Which solvable potential comes closest to an exponential wall?

In the continuum in three dimensions, H = −∇² + V(r) (ħ = 1, mass ½), with V(r) = 25e^r. With n radial nodes, bound the levels (n = 0, ℓ = 0), (n = 1, ℓ = 0), (n = 1, ℓ = 1) and (n = 2, ℓ = 0) by pointwise comparison with solvable potentials. Errors, in brackets, are relative to the kinetic energy.

Bounds are rounded outwards (lower ones down, upper ones up). Errors and the gap come from the printed numbers.

Let U be V plus the centrifugal term. If U − W ≥ c everywhere, min–max puts each level above c plus W's level, and U − W ≤ c puts it below. Each c is proved in interval arithmetic, for rounded parameters. Only some of the forms tried are listed. On each side the last is the best, leaving aside any that barely improves on a simpler one. Errors are measured from the middle of the node count's interval.

For n = 0, ℓ = 0, U = 25e^r, and a validated node count gives 49.356 < E < 49.357, with a kinetic energy near 9.61.
- The oscillator form, W = s(s − 1)/r² + b²r², has the level b(4n + 2s + 1). With s = 1 and b = 6.21: W = 38.5641r² and U − W ≥ 25, tightest at r ≈ 0 and 1.6. Adding 6.21·3 ≈ 18.630 gives E ≥ 43.63 (60%).
- Pseudoharmonic, with s = 0.89 and b = 5.97: W = −0.0979/r² + 35.6409r² and U − W ≥ 31.427, tightest at r ≈ 0.24 and 1.3. Adding 5.97·2.78 ≈ 16.597 gives E ≥ 48.02 (14%).
- The Pöschl–Teller form, W = α²s(s − 1)/sinh²(αr) − α²b(b + 1) sech²(αr), has the level −α²(b − s − 2n)² if b > s + 2n. With α = 0.84, s = 0.96 and b = 9.82: W = −0.02709504/sinh²(0.84r) − 74.97169344 sech²(0.84r) and U − W ≥ 104.379, tightest at r ≈ 0.19 and 0.63. Adding −(0.84·8.86)² ≈ −55.3893 gives E ≥ 48.98 (3.9%).
- The trigonometric Rosen–Morse form, W = s(s − 1)α²/sin²(αr) − bα cot(αr), has the level −b²/(2n + 2s)² + α²(n + s)² inside a wall at π/α. With α = 2.8, s = 1.34 and b = 5.06: W = 3.571904/sin²(2.8r) − 14.168 cot(2.8r) and U − W ≤ 40.486, tightest at r ≈ 0.21 and 0.65. Adding 3.752² − (5.06/2.68)² ≈ 10.513 gives E ≤ 51.00 (17%).
The gap is 21%. This is how far the two best curves lie from U:
r | 0.12 | 0.24 | 0.43 | 0.65 | 0.89
probability inside r | 2% | 14% | 51% | 85% | 98%
Pöschl–Teller, below | 0.68 | 0.07 | 0.23 | 0.01 | 1.40
trigonometric Rosen–Morse, above | 4.59 | 0.11 | 0.71 | 0.01 | 8.02

For n = 1, ℓ = 0, U = 25e^r, and a validated node count gives 73.491 < E < 73.492, with a kinetic energy near 20.8.
- Oscillator, with s = 1 and b = 6.21: W = 38.5641r² and U − W ≥ 25, tightest at r ≈ 0 and 1.6. Adding 6.21·7 ≈ 43.47 gives E ≥ 68.4 (24%).
- Pseudoharmonic, with s = 0.91 and b = 5.99: W = −0.0819/r² + 35.8801r² and U − W ≥ 31.08, tightest at r ≈ 0.22 and 1.4. Adding 5.99·6.82 ≈ 40.85 gives E ≥ 71.9 (7.7%).
- Pöschl–Teller, with α = 0.49, s = 0.96 and b = 27.3: W = −0.00921984/sinh²(0.49r) − 185.498859 sech²(0.49r) and U − W ≥ 215.148, tightest at r ≈ 0.18 and 0.94. Adding −(0.49·24.34)² ≈ −142.244 gives E ≥ 72.90 (2.8%).
- Trigonometric Rosen–Morse, with α = 2.1, s = 1.61 and b = 9.7: W = 4.331061/sin²(2.1r) − 20.37 cot(2.1r) and U − W ≤ 50.28, tightest at r ≈ 0.22 and 0.98. Adding 5.481² − (9.7/5.22)² ≈ 26.59 gives E ≤ 76.9 (16%).

For n = 1, ℓ = 1, U = 25e^r + 2/r², and a validated node count gives 85.627 < E < 85.628, with a kinetic energy near 26.7.
- Pseudoharmonic, with s = 1.9 and b = 5.87: W = 1.71/r² + 34.4569r² and U − W ≥ 33.586, tightest at r ≈ 0.38 and 1.2. Adding 5.87·8.8 ≈ 51.656 gives E ≥ 85.24 (1.5%).
- Pöschl–Teller, with α = 0.23, s = 1.93 and b = 114: W = 0.09495021/sinh²(0.23r) − 693.519 sech²(0.23r) and U − W ≥ 726.224, tightest at r ≈ 0.34 and 1.1. Adding −(0.23·110.07)² ≈ −640.905 gives E ≥ 85.31 (1.2%).
- Trigonometric Rosen–Morse, with α = 1.7, s = 2.74 and b = 17.7: W = 13.778364/sin²(1.7r) − 30.09 cot(1.7r) and U − W ≤ 52.41, tightest at r ≈ 0.35 and 1.1. Adding 6.358² − (17.7/7.48)² ≈ 34.82 gives E ≤ 87.3 (6.3%).

For n = 2, ℓ = 0, U = 25e^r, and a validated node count gives 97.191 < E < 97.192, with a kinetic energy near 32.8.
- Oscillator, with s = 1 and b = 6.21: W = 38.5641r² and U − W ≥ 25, tightest at r ≈ 0 and 1.6. Adding 6.21·11 ≈ 68.31 gives E ≥ 93.3 (12%).
- Pseudoharmonic, with s = 0.93 and b = 6.01: W = −0.0651/r² + 36.1201r² and U − W ≥ 30.61, tightest at r ≈ 0.20 and 1.4. Adding 6.01·10.86 ≈ 65.27 gives E ≥ 95.8 (4.2%).
- Pöschl–Teller, with α = 0.29, s = 0.96 and b = 74.7: W = −0.00322944/sinh²(0.29r) − 475.567839 sech²(0.29r) and U − W ≥ 505.338, tightest at r ≈ 0.17 and 1.2. Adding −(0.29·69.74)² ≈ −409.034 gives E ≥ 96.30 (2.7%).
- Trigonometric Rosen–Morse, with α = 1.8, s = 1.78 and b = 13.7: W = 4.498416/sin²(1.8r) − 24.66 cot(1.8r) and U − W ≤ 60.04, tightest at r ≈ 0.21 and 1.2. Adding 6.804² − (13.7/7.56)² ≈ 43.01 gives E ≤ 103.1 (18%).

By these comparisons, the step from (n = 1, ℓ = 1) up to (n = 2, ℓ = 0) is between 9.0 and 17.8, which proves their order.